Ground-state bootstrap of a loop of five Josephson junctions

Superconducting islands 1, 2, 3 and 4 and the ground, 0, are joined by the junctions 1–2, 1–3, 2–0 (area 0.5), 3–4 (flux phase π) and 4–0 (area 0.5). A junction of the default area, 1, has capacitance C and Josephson energy 2, in units of e²/2C. A further capacitance 0.5C joins each of 1–2, 2–3 and 3–4. H = 4nᵀc⁻¹n + V, where c is the capacitance matrix in units of C, nⱼ = −i ∂/∂φⱼ counts Cooper pairs, with no cut-off, and
  V = −cos φ₂ − cos φ₄ − 2 cos(φ₁ − φ₃) − 2 cos(φ₁ − φ₂) + 2 cos(φ₃ − φ₄).
Bound the ground energy E₀ on both sides.

Bounds, including derived ones, are rounded outwards (lower ones down, upper ones up). Gaps and growth factors come from the printed numbers.

Here c = [2.5, −1.5, −1, 0; −1.5, 2.5, −0.5, 0; −1, −0.5, 3, −1.5; 0, 0, −1.5, 2], so the charging energy is (142n₁² + 212n₁n₂ + 208n₁n₃ + 156n₁n₄ + 118n₂² + 176n₂n₃ + 132n₂n₄ + 128n₃² + 192n₃n₄ + 118n₄²)/23. The ground state is invariant under (φ₁, φ₂, φ₃, φ₄) → (−φ₁, −φ₂, −φ₃, −φ₄). For an angle θ, write i[H, θ] = 2κm with [θ, m] = i, and V′ = i[m, V]. The stationarity of m sin tθ is the recursion 2κt⟨m cos tθ m⟩ = ⟨V′ sin tθ⟩ − ½κt³⟨cos tθ⟩. For instance, at t = 1:
  θ = φ₁ − φ₃: κ = 62/23, m = (19n₁ + 9n₂ − 12n₃ − 9n₄)/31, V′ = (9 sin φ₂ − 9 sin φ₄ + 62 sin(φ₁ − φ₃) + 20 sin(φ₁ − φ₂) + 6 sin(φ₃ − φ₄))/31
    ⟨m cos θ m⟩ = (1426 − 138⟨cos(φ₁ − φ₄)⟩ − 1922⟨cos(φ₁ − φ₃)⟩ + 460⟨cos(φ₂ − φ₃)⟩ − 207⟨cos(φ₁ + φ₂ − φ₃)⟩ + 207⟨cos(φ₁ − φ₃ + φ₄)⟩ − 207⟨cos(φ₁ − φ₃ − φ₄)⟩ + 207⟨cos(φ₁ − φ₂ − φ₃)⟩ − 1426⟨cos(2φ₁ − 2φ₃)⟩ − 460⟨cos(2φ₁ − φ₂ − φ₃)⟩ + 138⟨cos(φ₁ − 2φ₃ + φ₄)⟩)/7688
  θ = φ₁ − φ₂: κ = 48/23, m = (9n₁ − 3n₂ + 4n₃ + 3n₄)/12, V′ = (−3 sin φ₂ + 3 sin φ₄ + 10 sin(φ₁ − φ₃) + 24 sin(φ₁ − φ₂) − 2 sin(φ₃ − φ₄))/12
    ⟨m cos θ m⟩ = (552 + 69⟨cos φ₁⟩ − 576⟨cos(φ₁ − φ₂)⟩ + 230⟨cos(φ₂ − φ₃)⟩ − 69⟨cos(φ₁ − φ₂ + φ₄)⟩ + 69⟨cos(φ₁ − φ₂ − φ₄)⟩ − 69⟨cos(φ₁ − 2φ₂)⟩ − 230⟨cos(2φ₁ − φ₂ − φ₃)⟩ − 552⟨cos(2φ₁ − 2φ₂)⟩ + 46⟨cos(φ₁ − φ₂ + φ₃ − φ₄)⟩ − 46⟨cos(φ₁ − φ₂ − φ₃ + φ₄)⟩)/2304

For a real periodic F, H is the local energy ε = (H exp F)/exp F plus a positive form in the operators ∂ⱼ − ∂ⱼF. Take
  F = 0.15 cos φ₂ + 0.15 cos φ₄ + 0.42 cos(φ₁ − φ₃) + 0.49 cos(φ₁ − φ₂) − 0.51 cos(φ₃ − φ₄)
  ∂₁F = −0.42 sin(φ₁ − φ₃) − 0.49 sin(φ₁ − φ₂)
  ∂₂F = −0.15 sin φ₂ + 0.49 sin(φ₁ − φ₂)
  ∂₃F = 0.42 sin(φ₁ − φ₃) + 0.51 sin(φ₃ − φ₄)
  ∂₄F = −0.15 sin φ₄ − 0.51 sin(φ₃ − φ₄)
  ε = (−209085 − 8820 cos φ₁ − 53000 cos φ₂ + 16830 cos φ₃ − 53000 cos φ₄ + 12852 cos(φ₁ − φ₄) − 199600 cos(φ₁ − φ₃) − 224800 cos(φ₁ − φ₂) + 13275 cos 2φ₂ + 14850 cos(φ₂ + φ₄) − 14850 cos(φ₂ − φ₄) − 41160 cos(φ₂ − φ₃) + 184600 cos(φ₃ − φ₄) + 13275 cos 2φ₄ + 11340 cos(φ₁ + φ₂ − φ₃) − 11340 cos(φ₁ − φ₃ + φ₄) + 11340 cos(φ₁ − φ₃ − φ₄) + 8820 cos(φ₁ − φ₂ + φ₄) − 8820 cos(φ₁ − φ₂ − φ₄) − 11340 cos(φ₁ − φ₂ − φ₃) + 8820 cos(φ₁ − 2φ₂) − 16830 cos(φ₂ + φ₃ − φ₄) + 16830 cos(φ₂ − φ₃ + φ₄) − 16830 cos(φ₃ − 2φ₄) + 54684 cos(2φ₁ − 2φ₃) + 41160 cos(2φ₁ − φ₂ − φ₃) + 57624 cos(2φ₁ − 2φ₂) − 12852 cos(φ₁ − 2φ₃ + φ₄) − 9996 cos(φ₁ − φ₂ + φ₃ − φ₄) + 9996 cos(φ₁ − φ₂ − φ₃ + φ₄) + 70227 cos(2φ₃ − 2φ₄))/230000
A sum of squares proves ε ≥ −3, so E₀ ≥ −3.

At level L, an operator O combines products of up to L of V's exponentials, and of up to L − 1 with one nⱼ. Every state has ⟨O†O⟩ ≥ 0, and the ground state is stationary and has ⟨O†[H, O]⟩ ≥ 0 too. The least and greatest ⟨H⟩ that they allow bound E₀, by exactly checked semidefinite duals. The gap is from the lower bound to the best trial energy, relative to the energy gained from V, −E₀ ≈ 2.20.

L | operators | lower, from ⟨O†O⟩ alone | lower | upper | gap | seconds
1 | 15 | −3.23 | −2.82 | none | 0.28 | 0.2
2 | 105 | −2.255 | −2.207 | 0.48 | 0.0055 | 140

Trial states give E₀ ≤ −0.21 (a product state) and E₀ ≤ −2.195 (all |nⱼ| ≤ 6). The bootstrap's upper bound can't pass about −1.2, the ground energy with n shifted by (0.5, 0.5, 0.5, 0), whose commutators are the same. With constraints left out at level 2:

restriction | lower | distance from the best trial energy grows by
⟨O†[H, O]⟩ ≥ 0 only at level 1, stationarity kept | −2.252 | ×4.8
no new operator uses φ₁ − φ₃ | −2.32 | ×10
no new operator uses φ₃ − φ₄ | −2.32 | ×10

The constraints bound other means too. The last two columns are uncertified.

mean of | certified at level 2, with ⟨H⟩ ≤ the trial energy | an optimum of ⟨O†O⟩ ≥ 0 at level 1 | product state
cos(φ₁ − φ₂) | [0.572, 0.638] | 0.66 | 0.0098
cos(φ₁ − φ₃) | [0.501, 0.575] | 0.62 | −0.0028

With a flux phase of 0 on junction 3–4 instead, level 2 and a trial state put E₀ in [−2.349, −2.331], lower by at least 0.124. Second-order perturbation theory gives −2.747, which is provably too low. The harmonic approximation min V + ½Σω, with min V ≈ −6.657 and ω ≈ 2.61, 3.06, 3.11, 3.50, gives −0.517, which is provably too high.